An exciton in a spherical nanocrystal with an ionized donor

An electron (1) and a hole (2) have the mass ratio m₂/m₁ = 7. In excitonic units, without image forces, H = −0.4375∇₁² − 0.0625∇₂² − 1/r₁ + 1/r₂ − 1/r₁₂, in the continuum ball r < 0.25, with ψ = 0 at its wall. Enclose E, the lowest L = 0 level.

Bounds are rounded outwards (lower ones, floors and orbital energies down, and upper ones and Ritz values up). Gaps and differences come from the printed numbers.

With T₁ and T₂ the kinetic terms, 0.1T₁ + 0.005T₂ − 1/r₁₂ is hydrogen-like with 1/μ = 0.088125, so it's at least −μ/2 ≥ −5.7. The rest, with 0.9T₁ and 0.995T₂, has independent particles. Their orbitals, bounded by local energies and named as in hydrogen, put floors under the first levels. The last column is an estimate from above, from the largest basis below.
level | orbitals | their energies | floor | Ritz value
1 | 1s 1s | 52.2, 18.8 | 65.3 | 71.1
2 | 1s 2s | 52.2, 51.2 | 97.7 | 103.4
3 | 2p 2p | 119.7, 27.3 | 141.3 | 153.6
4 | 1s 3s | 52.2, 102.1 | 148.6 | 154.7
5 | 2p 3p | 119.7, 68.6 | 182.6 | 195.4
Given a floor ρ under level 2, Temple's inequality is E ≥ ⟨H⟩ − variance/(ρ − ⟨H⟩) for ⟨H⟩ < ρ. Lehmann's method optimizes it, and can use any later floor that exceeds the previous level's Ritz value, as at levels 2, 3 and 5.

Let x₁, x₂ and x₁₂ be the distances in units of the radius. Trial functions are (1 − x₁)(1 − x₂) times a polynomial Q in them.
Q = 1 has, in the unit ball, ⟨−½∇₁²⟩ = 5, ⟨−½∇₂²⟩ = 5, ⟨1/x₁⟩ = 5/2, ⟨1/x₂⟩ = 5/2 and ⟨1/x₁₂⟩ = 25/14. In H these count 14, 2, −4, 4 and −4 times. So ⟨H⟩ ≈ 70.00 + 10.00 − 10.00 + 10.00 − 7.14, and E ≤ 72.9. With variance 907.9, Temple subtracts 907.9/24.84: E ≥ 36.3, which is weaker than level 1's floor.
Q = 3 + 3x₂ − x₁₂ has ⟨−½∇₁²⟩ = 34056/6785, ⟨−½∇₂²⟩ = 70851/13570, ⟨1/x₁⟩ = 17441/6785, ⟨1/x₂⟩ = 14939/6785 and ⟨1/x₁₂⟩ = 36964/20355. So ⟨H⟩ ≈ 70.27 + 10.44 − 10.28 + 8.81 − 7.26, and E ≤ 72.0. With variance 566.2, Temple subtracts 566.2/25.72: E ≥ 49.9, which is weaker than level 1's floor.
Q = 6 + 12x₁ + 33x₂ − 4x₁₂ − 12x₁² − 2x₁x₂ − 23x₂² + x₁₂² has ⟨−½∇₁²⟩ ≈ 4.95904, ⟨−½∇₂²⟩ ≈ 5.09695, ⟨1/x₁⟩ ≈ 2.51994, ⟨1/x₂⟩ ≈ 2.20176 and ⟨1/x₁₂⟩ ≈ 1.80888. So ⟨H⟩ ≈ 69.43 + 10.19 − 10.08 + 8.81 − 7.24, and E ≤ 71.2. With variance 21.85, Temple subtracts 21.85/26.59: E ≥ 70.2.

All Q up to a given degree, with gaps relative to ⟨1/r₁₂⟩ ≈ 7.21:
degree | functions | level whose floor is used | Lehmann lower | Ritz upper | relative gap | seconds, given the integrals
0 | 1 | 2 | 36 | 72.9 | 5.1 | 0.008
1 | 4 | 2 | 54 | 71.97 | 2.5 | 0.01
2 | 10 | 2 | 70.75 | 71.109 | 0.050 | 0.01
3 | 20 | 3 | 71.060 | 71.0959 | 0.0050 | 0.01
4 | 35 | 5 | 71.09139 | 71.091999 | 8.4e-5 | 0.02
5 | 56 | 5 | 71.091843 | 71.0919421 | 1.4e-5 | 0.02
7 | 120 | 5 | 71.0919293 | 71.09193395 | 6.4e-7 | 0.03
9 | 220 | 5 | 71.09193303 | 71.09193382 | 1.1e-7 | 0.07
The first of these printed bounds to beat the floor 65.3 is at degree 2.

At degree 5, keeping only some powers of x₁₂, with the best Ritz value standing for E:
powers | functions | Lehmann | Ritz | E − Lehmann | Ritz − E
0 only | 21 | 70.89 | 71.21 | 0.20 | 0.12
0, 2, 4 | 34 | 70.98 | 71.105 | 0.11 | 0.013
0, 1 | 36 | 71.081 | 71.0955 | 0.011 | 0.0036

The best function's kinetic energies are 69.38 and 10.21, and the central charge contributes −10.06 and 8.768 (uncertified). As the radius varies:
radius | lower | upper
0.15 | 206.659 | 206.660
0.2 | 113.701 | 113.702
0.25 | 71.091 | 71.092
0.3 | 48.173 | 48.174